Raising a lower bound for paired electrons, a few operators at a time: 10 electrons in 8 orbitals of the molecule N=CF with its C–F bond stretched to 2.20 Å

The molecule CH₂FN (SMILES N=CF), with its C–F bond stretched from 1.35 to 2.20 Å. It lies in the xy plane. Bond lengths in Å: N–C 1.23; C–H5 1.08. We keep 10 electrons in 8 localized RHF/cc-pVDZ orbitals, and freeze the other 14. Filled in the mean field: 1 = σ(C–H5), 2 = σ(C–F), 3 = p(F), 4 = pz(F), 5 = πz(N–C). Empty: 6 = πz*(N–C), 7 = σ*(N–C–F), 8 = σ*(C–H5).

We keep only the states in which every orbital is empty or holds a pair (seniority zero), so that each orbital is a pseudospin. Let b_p remove the pair from orbital p, and n_p = b_p†b_p. Operators on different orbitals commute, b_p b_p = 0 and b_p b_p† = 1 − n_p. Then H = Σ ε_p n_p + Σ_(p<q) [V_pq n_p n_q + K_pq (b_p†b_q + b_q†b_p)], where ε is the energy of a pair, V the repulsion of two pairs and K the exchange integral. It is defined by these rounded values, in millihartree, and any others are zero.
ε1 = −6688, ε2 = −8997, ε3 = −9202, ε4 = −9203, ε5 = −5603, ε6 = −5315, ε7 = −6804, ε8 = −4748
V12 = 1098, V13 = 856, V14 = 853, V15 = 1465, V16 = 1684, V17 = 1739, V18 = 2279, V23 = 2630, V24 = 2632, V25 = 964, V26 = 1065, V27 = 1432, V28 = 1046, V34 = 3085, V35 = 765, V36 = 833, V37 = 1426, V38 = 836, V45 = 766, V46 = 831, V47 = 1426, V48 = 833, V56 = 1748, V57 = 1621, V58 = 1386, V67 = 1774, V68 = 1582, V78 = 1630
K12 = 12, K15 = 18, K16 = 39, K17 = 41, K18 = 151, K23 = 37, K24 = 37, K25 = 2, K26 = 5, K27 = 131, K28 = 14, K34 = 43, K37 = 10, K38 = 1, K46 = 3, K47 = 10, K48 = 1, K56 = 153, K57 = 12, K58 = 10, K67 = 21, K68 = 22, K78 = 28

E₀ is the lowest energy of this H for 5 pairs. Leaving out states can only raise the energy, so a lower bound for this H is not one for the whole active space. ⟨H⟩ is linear in the moments, the expectation values of normal-ordered products. As H is real, we can take the state to be real, so that a product and its adjoint have the same moment. Minimizing ⟨H⟩ over all values of the moments that meet a chosen set of necessary conditions is a semidefinite program, and gives a lower bound (the moment or sum-of-squares hierarchy, or bootstrap).

The conditions that we impose are:
- Products of occupations have the moments of some probability distribution over determinants with 5 pairs. Any other moment has the box bounds ±0.5.
- The square O†O has ⟨O†O⟩ ≥ 0 for every real combination O of the operators in a chosen basis, so that their moment matrix ⟨A†B⟩ is positive semidefinite. The basis can hold products of b, b† and n on up to two orbitals. The matrix has a block for each change in the number of pairs: b (with nb), b† (with nb†), b†b (with 1, n and nn), bb and b†b†. A moment enters the program when it first appears in H or in a condition, so a larger basis can bring new unknowns. So we test a candidate on the known part of its matrix, leaving out the operators whose products with it are new moments.

This H is small enough to diagonalize, so we do that first. To make a trial state, we take the main kets of the exact lowest state, and optimize and round their amplitudes. This trial state, which we don't normalize, gives an upper bound. Its kets list the orbitals that hold a pair.
ψ = 100|1 2 3 4 5⟩ − 20|1 2 3 4 6⟩ − 12|1 3 4 5 7⟩ − 8|2 3 4 5 8⟩ − 2|2 3 4 5 6⟩ − 2|2 3 4 5 7⟩ + 2|1 3 4 6 7⟩ + 2|2 3 4 6 8⟩ + |3 4 5 7 8⟩
Its energy is U ≈ −24639.139, and its correlation energy, counted from its first ket, is 60. The orbitals hold 1.99, 1.97, 2.00, 2.00, 1.92, 0.08, 0.03 and 0.01 electrons. By the gap we mean U minus the lower bound, and by a gain or loss a rise or fall of the lower bound. We also use E₀ to judge our progress and decide when to stop.

We start with an empty basis. The bound is then −25380.

At each step we look for single operators or small groups that would rule out the current minimizer, and shortlist them, mainly by cheap estimates that use ψ. We try each candidate by solving again, and keep the one that raises the bound most per operator. Those that we show or work through are picked afterwards: the winner, and a sample that favours large gains and violations. Choices are made before rounding, and ties or very near ties are broken arbitrarily. Gains, losses and computed bounds follow from the rounded gaps, so a very small gain or loss shows as zero. Moments, matrix entries, weights and other diagnostics are each rounded from unrounded values, so they can disagree in the last digits, or show as zero when small. Numbers are computed in floating point unless they are called proved. Proved bounds are rounded outwards, and the windows between them come from the printed numbers, as do percentages. By the minimizer we mean the optimal moments, taken near their analytic centre if they aren't unique.

The dual solution is a certificate: it writes ⟨H⟩ as the bound plus nonnegative terms, such as weighted squares. A term's slack is its value in ψ, so the slacks add up to the gap and show where the bound, or ψ, falls short. In a tight certificate, an operator's square can therefore have a large weight only if the operator nearly annihilates ψ. A certificate's split into squares isn't unique, so squares that we quote in different places can come from different splits.

Step 1. The gap is 741. We try 13 candidates, and show 10.
Terms with most slack, taking at most one from each block: 302(0.5 + ⟨b1†b8⟩) has 127; 262(0.5 + ⟨b2†b7⟩) has 100.
(a) The minimizer has ⟨b7†b8⟩ = −0.5 (0.00 in ψ; coefficient 56 in ⟨H⟩, counting every term with this moment), ⟨b1†b7⟩ = −0.5 (−0.02 in ψ; coefficient 82 in ⟨H⟩), ⟨b1†b8⟩ = −0.5 (−0.08 in ψ; coefficient 302 in ⟨H⟩), ⟨n1⟩ = 1, ⟨n7⟩ = 0 and ⟨n8⟩ = 0. For O = b7 + b8 + 0.6 b1,
⟨O†O⟩ = ⟨n7⟩ + ⟨n8⟩ + 0.36⟨n1⟩ + 2⟨b7†b8⟩ + 1.2⟨b1†b7⟩ + 1.2⟨b1†b8⟩ = 0.00 + 0.00 + 0.36 − 1.00 − 0.60 − 0.60 = −1.84, against 0.26 in ψ.
Adding b1, b7 and b8 would constrain ⟨b1†b8⟩, ⟨b1†b7⟩ and ⟨b7†b8⟩, whose box-bound terms have slack 127 + 39 + 28 = 194. They gain 206.
(b) The minimizer has ⟨b1†b5⟩ = −0.5 (0.00 in ψ; coefficient 36 in ⟨H⟩), ⟨b1†b2⟩ = −0.5 (0.00 in ψ; coefficient 24 in ⟨H⟩), ⟨b2†b5⟩ = −0.5 (0.00 in ψ; coefficient 4 in ⟨H⟩), ⟨n2⟩ = 1 and ⟨n5⟩ = 1. For O = b1† + b2† + b5†,
⟨O†O⟩ = [1 − ⟨n1⟩] + [1 − ⟨n2⟩] + [1 − ⟨n5⟩] + 2⟨b1†b2⟩ + 2⟨b1†b5⟩ + 2⟨b2†b5⟩ = 0.00 + 0.00 + 0.00 − 1.00 − 1.00 − 1.00 = −3.00, against 0.07 in ψ.
Adding b1†, b2† and b5† would constrain ⟨b1†b5⟩, ⟨b1†b2⟩ and ⟨b2†b5⟩, whose box-bound terms have slack 18 + 12 + 2 = 32. They gain 32.
(c) The minimizer has ⟨b5†b6⟩ = −0.5 (−0.19 in ψ; coefficient 306 in ⟨H⟩) and ⟨n5n6⟩ = 0. For O = b5† + 0.4 n5b6†,
⟨O†O⟩ = [1 − ⟨n5⟩] + 0.16[⟨n5⟩ − ⟨n5n6⟩] + 0.8⟨b5†b6⟩ = 0.00 + 0.16 − 0.40 = −0.24, against 0.039 in ψ.
Adding b5† and n5b6† would constrain ⟨b5†b6⟩, whose box-bound term has slack 94. They gain 123.
Gains from other candidates: n5 and b5†b6 → 123; b6†b5 and n6 → 123; b1, b6 and b8 → 197; b5 and b6 → 123; b6, b7 and b8 → 71; b6† and n6b5† → 123; n5b6† and n6b5† → 123.
We keep b1, b7 and b8. To see why b8 and b1 go together, note that b8|2 3 4 5 8⟩ = b1|1 2 3 4 5⟩. These kets have amplitudes −8 and 100 in ψ, so they cancel in b8 + 0.08 b1. Its square averages to 0.000018 in ψ, against 0.0065 for b8 alone. The new certificate has b1 in the square of b8 + 0.27 b7 + 0.1 b1, with weight 1564, and its cross terms with b1 supply all of the coefficient 302 of ⟨b1†b8⟩ in ⟨H⟩.

Step 2. The gap is 535. We try 12 candidates, and show 8.
(a) The minimizer has ⟨b6†b7⟩ = −0.5 (0.00 in ψ; coefficient 42 in ⟨H⟩), ⟨n6⟩ = 0 and ⟨n7⟩ = 0.00. For O = b6 + b7,
⟨O†O⟩ = ⟨n6⟩ + ⟨n7⟩ + 2⟨b6†b7⟩ = 0.00 + 0.00 − 1.00 = −1.00, against 0.05 in ψ.
Adding b6 would constrain ⟨b1†b6⟩, ⟨b6†b8⟩ and ⟨b6†b7⟩, whose box-bound terms have slack 38 + 22 + 21 = 81. It gains 80.
(b) The minimizer has ⟨b1†b5⟩ = −0.5 (0.00 in ψ; coefficient 36 in ⟨H⟩), ⟨b1†b6⟩ = −0.5 (−0.02 in ψ; coefficient 78 in ⟨H⟩), ⟨b5†b6⟩ = −0.5 (−0.19 in ψ; coefficient 306 in ⟨H⟩), ⟨n1⟩ = 0.99 and ⟨n5⟩ = 1.00. For O = b1† + b5† + 0.6 b6†,
⟨O†O⟩ = [1 − ⟨n1⟩] + [1 − ⟨n5⟩] + 0.36[1 − ⟨n6⟩] + 2⟨b1†b5⟩ + 1.2⟨b1†b6⟩ + 1.2⟨b5†b6⟩ = 0.01 + 0.00 + 0.36 − 1.00 − 0.60 − 0.60 = −1.83, against 0.15 in ψ.
Adding b1†, b5† and b6† would constrain ⟨b5†b6⟩, ⟨b1†b6⟩ and ⟨b1†b5⟩, whose box-bound terms have slack 94 + 38 + 18 = 150. They gain 161.
(c) The minimizer has ⟨b2†b6⟩ = −0.5 (0.00 in ψ; coefficient 10 in ⟨H⟩), ⟨b2†b7⟩ = −0.5 (−0.12 in ψ; coefficient 262 in ⟨H⟩) and ⟨n2⟩ = 1. For O = b6 + b7 + 0.6 b2,
⟨O†O⟩ = ⟨n6⟩ + ⟨n7⟩ + 0.36⟨n2⟩ + 2⟨b6†b7⟩ + 1.2⟨b2†b6⟩ + 1.2⟨b2†b7⟩ = 0.00 + 0.00 + 0.36 − 1.00 − 0.60 − 0.60 = −1.84, against 0.27 in ψ.
Adding b2 and b6 would constrain ⟨b2†b7⟩, ⟨b1†b6⟩, ⟨b6†b8⟩, ⟨b6†b7⟩ and 3 more, whose box-bound terms have slack 100 + 38 + 22 + 21 + 31 = 212. They gain 217, and separately they gain 132 and 80.
Gains from other candidates: b2 → 132; b3 → 10; b4 → 10; b5 → 23; b5 and b6 → 233.
We keep b2. Note that b7|1 3 4 5 7⟩ = b2|1 2 3 4 5⟩. These kets have amplitudes −12 and 100 in ψ, so they cancel in b7 + 0.12 b2. Its square averages to 0.00041 in ψ, against 0.014 for b7 alone. The new certificate has b2 in the square of b7 + 0.15 b2 + 0.11 b8 + 0.05 b1, with weight 860, and its cross terms with b2 supply all of the coefficient 262 of ⟨b2†b7⟩ in ⟨H⟩.

Step 3. The gap is 403. We try 16 candidates, and show 8.
Terms with most slack: 306(0.5 + ⟨b5†b6⟩) has 94; 86(0.5 + ⟨b3†b4⟩) has 43; 78(0.5 + ⟨b1†b6⟩) has 38.
(a) The minimizer has ⟨b5†b6⟩ = −0.5 (−0.19 in ψ; coefficient 306 in ⟨H⟩), ⟨n6⟩ = 0 and ⟨n5n6⟩ = 0. For O = n6b5† + 0.4 b6†,
⟨O†O⟩ = [⟨n6⟩ − ⟨n5n6⟩] + 0.16[1 − ⟨n6⟩] + 0.8⟨b5†b6⟩ = 0.00 + 0.16 − 0.40 = −0.24, against 0.039 in ψ.
Adding b6† and n6b5† would constrain ⟨b5†b6⟩, whose box-bound term has slack 94. They gain 122.
(b) The minimizer has ⟨b5†b7⟩ = −0.5 (0.00 in ψ; coefficient 24 in ⟨H⟩), ⟨b5†b8⟩ = −0.5 (0.00 in ψ; coefficient 20 in ⟨H⟩), ⟨n5⟩ = 0.98, ⟨n7⟩ = 0.02, ⟨n8⟩ = 0.01 and ⟨b7†b8⟩ = 0.00. For O = b7 + b8 + 0.7 b5,
⟨O†O⟩ = ⟨n7⟩ + ⟨n8⟩ + 0.49⟨n5⟩ + 2⟨b7†b8⟩ + 1.4⟨b5†b7⟩ + 1.4⟨b5†b8⟩ = 0.02 + 0.01 + 0.48 + 0.00 − 0.70 − 0.70 = −0.89, against 0.49 in ψ.
Adding b5 would constrain ⟨b1†b5⟩, ⟨b5†b7⟩, ⟨b5†b8⟩ and ⟨b2†b5⟩, whose box-bound terms have slack 18 + 12 + 10 + 2 = 42. It gains 25.
(c) The minimizer has ⟨b3†b7⟩ = −0.5 (0.00 in ψ; coefficient 20 in ⟨H⟩), ⟨b3†b8⟩ = −0.5 (0.00 in ψ; coefficient 2 in ⟨H⟩) and ⟨n3⟩ = 1. For O = b7 + b8 + 0.7 b3,
⟨O†O⟩ = ⟨n7⟩ + ⟨n8⟩ + 0.49⟨n3⟩ + 2⟨b7†b8⟩ + 1.4⟨b3†b7⟩ + 1.4⟨b3†b8⟩ = 0.02 + 0.01 + 0.49 + 0.00 − 0.70 − 0.70 = −0.88, against 0.51 in ψ.
Adding b3 would bring in the new moment ⟨b1†b3⟩, and constrain ⟨b2†b3⟩, ⟨b3†b7⟩ and ⟨b3†b8⟩, whose box-bound terms have slack 37 + 10 + 1 = 48. It gains 11.
Gains from other candidates: the constant, b1†b6 and b5†b1 → 51; n5 and b5†b6 → 123; b3 and b4 → 24; b6 → 85; n1b2 → 4.
We keep b6. The new certificate has b6 in the square of b6 + 0.05 b1 + 0.03 b8 + 0.03 b7 + …, with weight 741, and its cross terms with b6 supply all of the coefficient 78 of ⟨b1†b6⟩ in ⟨H⟩.

In tables, O combines the new operators, and perhaps some already in the basis, so that its square has a negative average at the minimizer.

Step 4. The gap is 318. We try 16 candidates, and show 6.
The off-diagonal moments that lower the minimizer's energy most, relative to ψ, are ⟨b5†b6⟩ = −0.5 (−0.19 in ψ; coefficient 306 in ⟨H⟩), ⟨b3†b4⟩ = −0.5 (0.00 in ψ; coefficient 86 in ⟨H⟩), ⟨b2†b3⟩ = −0.5 (0.00 in ψ; coefficient 74 in ⟨H⟩) and ⟨b2†b4⟩ = −0.5 (0.00 in ψ; coefficient 74 in ⟨H⟩).
add | O | ⟨O†O⟩ | in ψ | gain
n5, b5†b6 | b5†b6 + 0.4 n5 | −0.24 | 0.039 | 110
b6†b5, n6 | n6 + 0.4 b6†b5 | −0.24 | 0.039 | 110
b4 | b6 + b8 + 0.7 b4 | −0.89 | 0.54 | 15
b5 | b6 + b8 + 0.7 b5 | −0.90 | 0.25 | 155
b2†, b3†, b4† | b2† + b3† + b4† | −3.0 | 0.01 | 117
b6†, n6b5† | n6b5† + 0.4 b6† | −0.24 | 0.039 | 109
We keep b5. Note that b6|1 2 3 4 6⟩ = b5|1 2 3 4 5⟩. These kets have amplitudes −20 and 100 in ψ, so they cancel in b6 + 0.2 b5. Its square averages to 0.00044 in ψ, against 0.039 for b6 alone. The new certificate has b5 in the square of b6 + 0.2 b5 + 0.08 b7 + 0.07 b8 + …, with weight 769, and its cross terms with b5 supply all of the coefficient 306 of ⟨b5†b6⟩ in ⟨H⟩.

Step 5. The gap is 162.6. We try 20 candidates, and show 8.
Terms with most slack: 86(0.5 + ⟨b3†b4⟩) has 43; 74(0.5 + ⟨b2†b3⟩) has 37; 74(0.5 + ⟨b2†b4⟩) has 37.
(a) The minimizer has ⟨b3†b4⟩ = −0.5 (0.00 in ψ; coefficient 86 in ⟨H⟩), ⟨n3⟩ = 1 and ⟨n3n4⟩ = 1. For O = b3† + n3b4†,
⟨O†O⟩ = [1 − ⟨n3⟩] + [⟨n3⟩ − ⟨n3n4⟩] + 2⟨b3†b4⟩ = 0.00 + 0.00 − 1.00 = −1.00, against 0 in ψ.
Adding b3† and n3b4† would constrain ⟨b3†b4⟩, whose box-bound term has slack 43. They gain 43.0.
(b) The minimizer has ⟨b2†b3⟩ = −0.5 (0.00 in ψ; coefficient 74 in ⟨H⟩), ⟨b2†b4⟩ = −0.5 (0.00 in ψ; coefficient 74 in ⟨H⟩), ⟨n2⟩ = 1 and ⟨n4⟩ = 1. For O = b2† + b3† + b4†,
⟨O†O⟩ = [1 − ⟨n2⟩] + [1 − ⟨n3⟩] + [1 − ⟨n4⟩] + 2⟨b2†b3⟩ + 2⟨b2†b4⟩ + 2⟨b3†b4⟩ = 0.00 + 0.00 + 0.00 − 1.00 − 1.00 − 1.00 = −3.00, against 0.01 in ψ.
Adding b2†, b3† and b4† would constrain ⟨b3†b4⟩, ⟨b2†b3⟩ and ⟨b2†b4⟩, whose box-bound terms have slack 43 + 37 + 37 = 117. They gain 117.0.
(c) The minimizer has ⟨b1†b5⟩ = −0.5 (0.00 in ψ; coefficient 36 in ⟨H⟩), ⟨n1⟩ = 0.99, ⟨n5⟩ = 0.95 and ⟨n1n5⟩ = 0.95. For O = b5 − 0.9 n1b5 + 0.4 b1,
⟨O†O⟩ = ⟨n5⟩ + 0.81⟨n1n5⟩ + 0.16⟨n1⟩ − 1.8⟨n1n5⟩ + 0.8⟨b1†b5⟩ = 0.95 + 0.77 + 0.16 − 1.71 − 0.40 = −0.23, against 0.18 in ψ.
Adding n1b5 would bring in 4 new moments. It gains 8.1.
Gains from other candidates: the constant, b2†b4 and b4†b3 → 73.6; b3 → 11.8; b3 and b4 → 26.7; b4 → 14.2; n1b2 → 4.2.
We keep b2†, b3† and b4†.

Step 6. The gap is 45.6. We try 30 candidates, and show 11.
(a) The minimizer has ⟨b3†b7⟩ = −0.5 (0.00 in ψ; coefficient 20 in ⟨H⟩), ⟨n3⟩ = 1 and ⟨n7⟩ = 0.02. For O = b3† + 0.4 b7†,
⟨O†O⟩ = [1 − ⟨n3⟩] + 0.16[1 − ⟨n7⟩] + 0.8⟨b3†b7⟩ = 0.00 + 0.16 − 0.40 = −0.24, against 0.16 in ψ.
Adding b7† would constrain ⟨b3†b7⟩ and ⟨b4†b7⟩, whose box-bound terms have slack 10.0 + 10.0 = 20.0. It gains 22.4.
(b) The minimizer has ⟨b2†b5⟩ = 0.5 (0.00 in ψ; coefficient 4 in ⟨H⟩), ⟨n2⟩ = 1, ⟨n5⟩ = 0.95 and ⟨n2n5⟩ = 0.95. For O = b5 − 0.9 n2b5 − 0.4 b2,
⟨O†O⟩ = ⟨n5⟩ + 0.81⟨n2n5⟩ + 0.16⟨n2⟩ − 1.8⟨n2n5⟩ − 0.8⟨b2†b5⟩ = 0.95 + 0.77 + 0.16 − 1.71 − 0.40 = −0.23, against 0.18 in ψ.
Adding n2b5 would bring in 4 new moments. It gains 0.1.
(c) The minimizer has ⟨b4†b7⟩ = −0.5 (0.00 in ψ; coefficient 20 in ⟨H⟩), ⟨b4†b8⟩ = −0.5 (0.00 in ψ; coefficient 2 in ⟨H⟩), ⟨n4⟩ = 1, ⟨n8⟩ = 0.01 and ⟨b7†b8⟩ = 0.00. For O = b7 + b8 + 0.7 b4,
⟨O†O⟩ = ⟨n7⟩ + ⟨n8⟩ + 0.49⟨n4⟩ + 2⟨b7†b8⟩ + 1.4⟨b4†b7⟩ + 1.4⟨b4†b8⟩ = 0.02 + 0.01 + 0.49 + 0.00 − 0.70 − 0.70 = −0.88, against 0.51 in ψ.
Adding b4 would bring in the new moments ⟨b1†b4⟩ and ⟨b4†b5⟩, and constrain ⟨b4†b7⟩, ⟨b4†b6⟩ and ⟨b4†b8⟩, whose box-bound terms have slack 10.0 + 3.0 + 1.0 = 14.0. It gains 12.6.
Gains from other candidates: the constant and b4†b7 → 9.7; n1b2 → 4.2; b1† → 5.0; b5† → 0.1; b8† → 2.2; n2b1† → 5.0; n3b7† and n7b3† → 9.7; n3b8† → 1.0.
We keep b7†. Note that b2†|1 3 4 5 7⟩ = b7†|1 2 3 4 5⟩. These kets have amplitudes −12 and 100 in ψ, so they cancel in b2† + 0.12 b7†. Its square averages to 0.00003 in ψ, against 0.014 for b2† alone. The new certificate has b7† in the square of b2† + 0.48 b3† + 0.48 b4† + 0.11 b7†, with weight 185, and its cross terms with b7† supply all of the coefficient 20 of ⟨b4†b7⟩ in ⟨H⟩.

Step 7. The gap is 23.22. We try 31 candidates, and show 8.
Terms with most slack: 19(0.5 + ⟨b1†b5⟩) has 10; 12(0.5 + ⟨b1†b2⟩) has 6.
(a) The minimizer has ⟨b4†b8⟩ = −0.5 (0.00 in ψ; coefficient 2 in ⟨H⟩), ⟨n4⟩ = 1.00 and ⟨n8⟩ = 0.01. For O = b4† + 0.4 b8†,
⟨O†O⟩ = [1 − ⟨n4⟩] + 0.16[1 − ⟨n8⟩] + 0.8⟨b4†b8⟩ = 0.00 + 0.16 − 0.40 = −0.24, against 0.16 in ψ.
Adding b8† would constrain ⟨b3†b8⟩ and ⟨b4†b8⟩, whose box-bound terms have slack 1.0 + 1.0 = 2.0. It gains 2.25.
(b) The minimizer has ⟨b1†b5⟩ = −0.5 (0.00 in ψ; coefficient 36 in ⟨H⟩), ⟨n1⟩ = 0.99, ⟨n5⟩ = 0.97 and ⟨n1n5⟩ = 0.96. For O = b5 − 0.9 n1b5 + 0.5 b1,
⟨O†O⟩ = ⟨n5⟩ + 0.81⟨n1n5⟩ + 0.25⟨n1⟩ − 1.8⟨n1n5⟩ + ⟨b1†b5⟩ = 0.97 + 0.78 + 0.25 − 1.73 − 0.50 = −0.23, against 0.27 in ψ.
Adding n1b5 would bring in 4 new moments. It gains 7.85.
Gains from other candidates: the constant, b1†b5 and b2†b1 → 13.56; the constant, b1†b5 and n5 → 9.14; n5b2 → 0.01; b1† → 6.06; b1† and b5† → 15.28; n2b1† → 5.98.
We keep n1b5. Note that n1b5|1 2 3 4 5⟩ = b5|1 2 3 4 5⟩. So this ket of ψ is annihilated by n1b5 − b5. Its square averages to 0.007 in ψ, against 1.0 for n1b5 alone. The new certificate has n1b5 in the square of b5 − n1b5 + 0.09 b1, with weight 107.

Step 8. The gap is 15.37. We try 31 candidates, and show 11.
(a) The minimizer has ⟨b1†b2⟩ = −0.5 (0.00 in ψ; coefficient 24 in ⟨H⟩), ⟨n2⟩ = 0.99 and ⟨n1n2⟩ = 0.99. For O = b2† + n2b1†,
⟨O†O⟩ = [1 − ⟨n2⟩] + [⟨n2⟩ − ⟨n1n2⟩] + 2⟨b1†b2⟩ = 0.01 + 0.00 − 1.00 = −0.99, against 0.03 in ψ.
Adding n2b1† would bring in the new moments ⟨n2b1†b3⟩, ⟨n2b1†b4⟩ and ⟨n2b1†b7⟩, and constrain ⟨b1†b2⟩, whose box-bound term has slack 5.9. It gains 5.92.
(b) The minimizer has ⟨b2†b5⟩ = −0.46 (0.00 in ψ; coefficient 4 in ⟨H⟩) and ⟨n5⟩ = 0.96. For O = b2† + b5†,
⟨O†O⟩ = [1 − ⟨n2⟩] + [1 − ⟨n5⟩] + 2⟨b2†b5⟩ = 0.01 + 0.04 − 0.92 = −0.87, against 0.052 in ψ.
Adding b5† would bring in the new moments ⟨b3†b5⟩ and ⟨b4†b5⟩. It gains 0.01. The new minimizer satisfies this square mainly by moving ⟨b2†b5⟩ from −0.46 to 0.00.
(c) The minimizer has ⟨n1⟩ = 0.99. For O = b1† + b2†,
⟨O†O⟩ = [1 − ⟨n1⟩] + [1 − ⟨n2⟩] + 2⟨b1†b2⟩ = 0.01 + 0.01 − 1.00 = −0.98, against 0.03 in ψ.
Adding b1† would bring in the new moments ⟨b1†b3⟩ and ⟨b1†b4⟩, and constrain ⟨b1†b2⟩, whose box-bound term has slack 5.9. It gains 6.00.
Gains from other candidates: the constant, b1†b2 and n2 → 5.92; n1, b1†b2 and n1n2 → 5.93; b3 → 0.91; n1b2 → 5.30; n2b1 → 5.00; n2b5 → 0.01; b1†, n1b2† and n2b1† → 6.09; b8† → 2.27.
We keep b1†. The new certificate has b1† in the square of b2† + 0.12 b7† + 0.03 b1†, with weight 194, and its cross terms with b1† supply 12 of the coefficient 24 of ⟨b1†b2⟩ in ⟨H⟩.

Step 9. The gap is 9.37. We try 31 candidates, and show 9.
Slack in each block or other part of the certificate, leaving out any that rounds to zero: box bounds 5.0, determinants 0.9, b 3.3, b† 0.2.
Terms with most slack: 6.0(0.5 + ⟨b4†b6⟩) has 3.0; the square of b6 + 0.97 b7 + 0.82 b8 + 0.78 b5 + … with weight 172 has 2.6; 2.0(0.5 + ⟨b3†b8⟩) has 1.0.
(a) The minimizer has ⟨b4†b6⟩ = −0.5 (0.00 in ψ; coefficient 6 in ⟨H⟩), ⟨n4⟩ = 1.00 and ⟨n4n6⟩ = 0.04. For O = b4† + 0.4 n4b6†,
⟨O†O⟩ = [1 − ⟨n4⟩] + 0.16[⟨n4⟩ − ⟨n4n6⟩] + 0.8⟨b4†b6⟩ = 0.00 + 0.15 − 0.40 = −0.25, against 0.15 in ψ.
Adding n4b6† would bring in 4 new moments, and constrain ⟨b4†b6⟩, whose box-bound term has slack 3.0. It gains 2.93.
(b) The minimizer has ⟨b4†b8⟩ = −0.5 (0.00 in ψ; coefficient 2 in ⟨H⟩) and ⟨n8⟩ = 0.01. For O = b8 + 0.4 b4,
⟨O†O⟩ = ⟨n8⟩ + 0.16⟨n4⟩ + 0.8⟨b4†b8⟩ = 0.01 + 0.16 − 0.40 = −0.23, against 0.17 in ψ.
Adding b4 would bring in the new moments ⟨b4†b5⟩ and ⟨n1b4†b5⟩, and constrain ⟨b4†b6⟩ and ⟨b4†b8⟩, whose box-bound terms have slack 3.0 + 1.0 = 4.0. It gains 3.42.
(c) The minimizer has ⟨b2†b5⟩ = −0.5 (0.00 in ψ; coefficient 4 in ⟨H⟩), ⟨n2⟩ = 0.99 and ⟨n5⟩ = 0.96. For O = b2† + b5†,
⟨O†O⟩ = [1 − ⟨n2⟩] + [1 − ⟨n5⟩] + 2⟨b2†b5⟩ = 0.01 + 0.04 − 1.00 = −0.95, against 0.052 in ψ.
Adding b5† would bring in the new moments ⟨b3†b5⟩ and ⟨b4†b5⟩, and constrain ⟨b2†b5⟩, whose box-bound term has slack 0.0. It gains 1.43.
Gains from other candidates: the constant and b4†b6 → 2.94; b3 → 1.02; n5b2 → 0.03; b5†, n1b2† and n1b5† → 1.47; b6† → 3.02; n1b5† → 1.42.
We keep b4. The new certificate has b4 in the square of b6 + 0.85 b7 + 0.33 b8 + 0.006 b4 + …, with weight 477, and its cross terms with b4 supply all of the coefficient 6 of ⟨b4†b6⟩ in ⟨H⟩.

Step 10. The gap is 5.95. We try 30 candidates, and show 8.
Slack by part: box bounds 1.7, determinants 0.9, b 3.3, b† 0.1.
Terms with most slack: the square of b6 + 0.97 b7 + 0.81 b8 + 0.78 b5 + … with weight 174 has 2.7; 2.0(0.5 + ⟨b3†b8⟩) has 1.0; 1.2(0.5 − ⟨b4†b5⟩) has 0.6.
(a) The minimizer has ⟨n1b4†b5⟩ = 0.5 (0.00 in ψ; coefficient 0 in ⟨H⟩), ⟨n1⟩ = 0.99, ⟨n1n4⟩ = 0.99 and ⟨n1n5⟩ = 0.95. For O = b4†b1 − b5†b1,
⟨O†O⟩ = [⟨n1⟩ − ⟨n1n4⟩] + [⟨n1⟩ − ⟨n1n5⟩] − 2⟨n1b4†b5⟩ = 0.00 + 0.04 − 1.00 = −0.96, against 0.04 in ψ.
Adding b4†b1 and b5†b1 gains 0.62.
(b) The minimizer has ⟨b4†b5⟩ = 0.5 (0.00 in ψ; coefficient 0 in ⟨H⟩), ⟨n4⟩ = 1.00 and ⟨n5⟩ = 0.96. For O = b4† − b5†,
⟨O†O⟩ = [1 − ⟨n4⟩] + [1 − ⟨n5⟩] − 2⟨b4†b5⟩ = 0.00 + 0.04 − 1.00 = −0.96, against 0.04 in ψ.
Adding b5† would bring in the new moment ⟨b3†b5⟩. It gains 2.04.
Gains from other candidates: b3 → 1.02; n4b5 → 0.61; n5b1 → 1.33; b8† → 1.55; n1b5† → 1.93; n2b5† → 0.04.
We keep b5†.

Step 11. The gap is 3.91. We try 26 candidates, and show 9.
Off the diagonal, the energy is lowered most by ⟨b1†b8⟩ = −0.087 (−0.080 in ψ; coefficient 302 in ⟨H⟩), ⟨b1†b6⟩ = −0.044 (−0.019 in ψ; coefficient 78 in ⟨H⟩) and ⟨b1†b7⟩ = −0.040 (−0.019 in ψ; coefficient 82 in ⟨H⟩).
add | O | ⟨O†O⟩ | in ψ | gain
1, b3†b8 | b3†b8 + 0.4 | −0.24 | 0.16 | 0.97
n3, b3†b8 | b3†b8 + 0.4 n3 | −0.24 | 0.16 | 0.97
b8†b3, n8 | n8 + 0.4 b8†b3 | −0.23 | 0.17 | 0.83
b3 | b8 + 0.4 b3 | −0.23 | 0.17 | 1.06
b8† | b3† + 0.4 b8† | −0.24 | 0.16 | 1.88
b8†, n3b8†, n8b3† | b3† + n8b3† + 0.4 b8† + 0.4 n3b8† | −1.0 | 0.64 | 1.88
b8†, n8b3† | n8b3† + 0.4 b8† | −0.24 | 0.16 | 1.88
n3b8† | b3† + 0.4 n3b8† | −0.24 | 0.16 | 0.98
n3b8†, n8b3† | n8b3† + 0.4 n3b8† | −0.24 | 0.16 | 0.98
We keep b8†. The new certificate has b8† in the square of b1† + 0.09 b8† + 0.06 b2† + 0.03 b7† + …, with weight 749, and its cross terms with b8† supply 130 of the coefficient 302 of ⟨b1†b8⟩ in ⟨H⟩.

Step 12. The gap is 2.028. We try 21 candidates, and show 6.
Slack by part: determinants 0.42, b 1.06, b† 0.55.
Terms with most slack: the square of b6 + 0.28 b7 + 0.27 b8 + 0.2 b5 + … with weight 694 has 0.8; the square of b1† + 0.11 b3† + 0.09 b8† + 0.07 b2† + … with weight 735 has 0.5; 57⟨n2n3n4n5n8⟩ has 0.34.
add | O | ⟨O†O⟩ | in ψ | gain
n1, b1†b5, b1†b6 | b1†b6 + 0.2 b1†b5 + 0.05 n1 | −0.0020 | 0.0011 | 0.049
n1, b1†b6 | b1†b6 + 0.05 n1 | −0.0017 | 0.0014 | 0.046
n1b6 | b6 − n1b6 + 0.05 b1 | −0.0017 | 0.0014 | 0.049
b6† | b1† + 0.8 b5† + 0.2 b6† + 0.1 b8† | −0.015 | 0.0012 | 1.079
n1b5†, n1b6† | n1b5† + 0.8 b1† + 0.2 n1b6† | −0.0077 | 0.0047 | 0.359
n1b6† | b5† + 0.9 b1† + 0.2 n1b6† | −0.0076 | 0.0063 | 0.282
We keep b6†.

Step 13. The gap is 0.949. We try 19 candidates, and show 6.
Terms with most slack: 57⟨n2n3n4n5n8⟩ has 0.34; the square of b1† + 0.49 b5† + 0.39 b2† + 0.27 b4† + … with weight 783 has 0.34.
add | O | ⟨O†O⟩ | in ψ | gain
b5†b1, b6†b1 | b5†b1 + 0.2 b6†b1 | −0.00022 | 0.000015 | 0.002
n7, b7†b8, n7n8 | b7†b8 − 0.3 n7 + 0.3 n7n8 | −0.0012 | 0.0068 | 0.038
n1b6 | n1b6 + 0.2 n1b5 | −0.00022 | 0.000015 | 0.002
n7b8 | b8 − n7b8 − 0.2 b7 | −0.00067 | 0.0064 | 0.022
n1b5† | n1b5† + 0.9 b5† + 0.37 b6† + 0.02 b7† | −0.00074 | 0.00072 | 0.029
n7b8†, n8b7† | n8b7† − 0.4 n7b8† | −0.0014 | 0.0075 | 0.038
We keep n1b5†. The new certificate has n1b5† in the square of b1† − 0.17 b5† − 0.11 n1b5† + 0.09 b8† + …, with weight 1242.

Step 14. The gap is 0.920. We try 22 candidates, and show 6.
add | O | ⟨O†O⟩ | in ψ | gain
n7, b7†b8 | b7†b8 − 0.2 n7 | −0.00066 | 0.0064 | 0.036
n7, b7†b8, n5n8 | b7†b8 − 0.3 n7 + 0.3 n5n8 | −0.0012 | 0.0073 | 0.057
n7, b7†b8, n7n8 | b7†b8 − 0.3 n7 + 0.3 n7n8 | −0.0012 | 0.0068 | 0.062
n7b8 | b8 − n7b8 − 0.2 b7 | −0.00066 | 0.0064 | 0.036
n7b8†, n8b7† | n8b7† − 0.4 n7b8† | −0.0014 | 0.0075 | 0.062
b1b5, b1b8 | b1b8 + 0.006 b1b5 | −0.000030 | 0.000034 | 0.013
We keep n7b8.

Step 15. The gap is 0.884. We try 28 candidates, and show 8.
add | O | ⟨O†O⟩ | in ψ | gain
b1†b7, b8†b7 | b1†b7 + b8†b7 | −0.15 | 0.013 | 0.360
b1†b8, n7 | b1†b8 + n7 | −0.14 | 0.019 | 0.326
b1†b8, n7, n1n7 | b1†b8 + 0.7 n7 + 0.7 n1n7 | −0.20 | 0.031 | 0.330
b1†b8, n1n7 | b1†b8 + n1n7 | −0.15 | 0.018 | 0.330
n7b1 | n7b1 + n7b8 | −0.15 | 0.012 | 0.374
n7b1†, n8b1†, n7b8† | n7b8† + 0.7 n7b1† + 0.7 n8b1† | −0.21 | 0.015 | 0.381
n7b8† | b1† + n7b8† | −0.15 | 0.019 | 0.381
b1b7, b7b8 | b1b7 + b7b8 | −0.15 | 0.012 | 0.372
We keep n7b8†. The new certificate has n7b8† in the square of b2† − 0.67 b1† + 0.1 b7† − 0.006 n7b8† + …, with weight 770.

With 19 operators added, the bound is −24639.642 and the gap is 0.503. We stop here, because little is left to gain in this way.

Gains from completing one block: b†b → 0.159; b → 0.158; b† → 0.156; bb → 0.013; b†b† → 0.013.
Putting every allowed operator into the basis would leave a gap of 0.344.

To see which of the first 14 choices still matter, we take each out of the final basis in turn:
operators | gain when added | loss if removed now
b1, b7, b8 | 206 | 40.7
b2 | 132 | 0.176
b6 | 85 | 30.8
b5 | 155 | 0.288
b2†, b3†, b4† | 117.0 | 137.5
b7† | 22.4 | 14.68
n1b5 | 7.85 | 0.197
b1† | 6.00 | 8.85
b4 | 3.42 | 0.002
b5† | 2.04 | 0.097
b8† | 1.88 | 2.62
b6† | 1.079 | 1.276
n1b5† | 0.029 | 0.197
n7b8 | 0.036 | 0.417

For a proof in whole numbers, we take the conditions that we chose, and leave out operators or split blocks wherever that loses little. We then search for whole numbers near their sum-of-squares certificate for 10⟨H⟩, by lattice reduction and simulated annealing. Each Gram matrix Z below is given by its lower triangle. It is positive semidefinite, since in Gaussian elimination every pivot is positive, and so Σ Z_AB ⟨A†B⟩ ≥ 0.

b8: 3376
b6: 185 1528
b7: 242 186 896
n7b8: −728 0 340 813
b5: −62 383 21 0 109
b1: 298 57 45 −49 4 28
n1b5: 113 −76 31 4 −33 9 19
b2: 48 21 107 36 1 7 5 13
Pivots: 3376, 1518, 859, 480, 8.6, 0.11, 0.03, 0.009

b1†: 14391
b2†: 113 10062
b4†: 0 370 6797
b3†: 0 370 430 6223
b5†: 1572 19 0 0 5485
n1b5†: −1396 −5 0 0 164 379
b6†: 333 29 30 0 1147 76 248
b7†: 365 1203 100 100 99 −31 24 154
b8†: 1212 92 10 10 162 −113 35 41 103
n7b8†: 49 −36 0 0 0 −4 0 −3 4 10
Pivots: 14391, 10061, 6783, 6184, 5313, 225, 0.06, 0.002, 0.02, 5.5

Subtract the averages of all these from 10⟨H⟩. For example, these coefficients of 10⟨H⟩ split as follows:
⟨b1†b5⟩: 360 = 8 (b) + 352 (b†)
⟨b1†b6⟩: 780 = 114 (b) + 666 (b†)
⟨b1†b7⟩: 820 = 90 (b) + 730 (b†)
⟨b1†b8⟩: 3020 = 596 (b) + 2424 (b†)
⟨b2†b7⟩: 2620 = 214 (b) + 2406 (b†)
⟨b5†b6⟩: 3060 = 766 (b) + 2294 (b†)
The part of the remainder that has only occupations is −43463 − 53224⟨n1⟩ − 79921⟨n2⟩ − 85797⟨n3⟩ − 85233⟨n4⟩ − 50654⟨n5⟩ − 54430⟨n6⟩ − 68800⟨n7⟩ − 50753⟨n8⟩ + 10980⟨n1n2⟩ + 8560⟨n1n3⟩ + 8530⟨n1n4⟩ + 15404⟨n1n5⟩ + 16840⟨n1n6⟩ + 17390⟨n1n7⟩ + 22790⟨n1n8⟩ + 26300⟨n2n3⟩ + 26320⟨n2n4⟩ + 9640⟨n2n5⟩ + 10650⟨n2n6⟩ + 14320⟨n2n7⟩ + 10460⟨n2n8⟩ + 30850⟨n3n4⟩ + 7650⟨n3n5⟩ + 8330⟨n3n6⟩ + 14260⟨n3n7⟩ + 8360⟨n3n8⟩ + 7660⟨n4n5⟩ + 8310⟨n4n6⟩ + 14260⟨n4n7⟩ + 8330⟨n4n8⟩ + 17480⟨n5n6⟩ + 16210⟨n5n7⟩ + 13860⟨n5n8⟩ + 17740⟨n6n7⟩ + 15820⟨n6n8⟩ + 16961⟨n7n8⟩.
Its lowest values on determinants are −246398 on n1n2n3n4n5, −246398 on n1n2n3n4n6, −246398 on n2n3n4n5n7, −246397 on n1n3n4n5n7, −246391 on n2n3n4n5n8 and −246308 on n2n3n4n5n6.
Every other moment cancels.
So E₀ ≥ −246398/10. The computed bound was −24639.642, so this shorter proof gives up 0.158.

With the trial state, we have proved −24639.800 ≤ E₀ ≤ −24639.138, a window of 0.662, or 1.1% of ψ's correlation energy. Our earlier diagonalization gave E₀ ≈ −24639.483, so the lower bound is off by 0.317 and the upper by 0.345.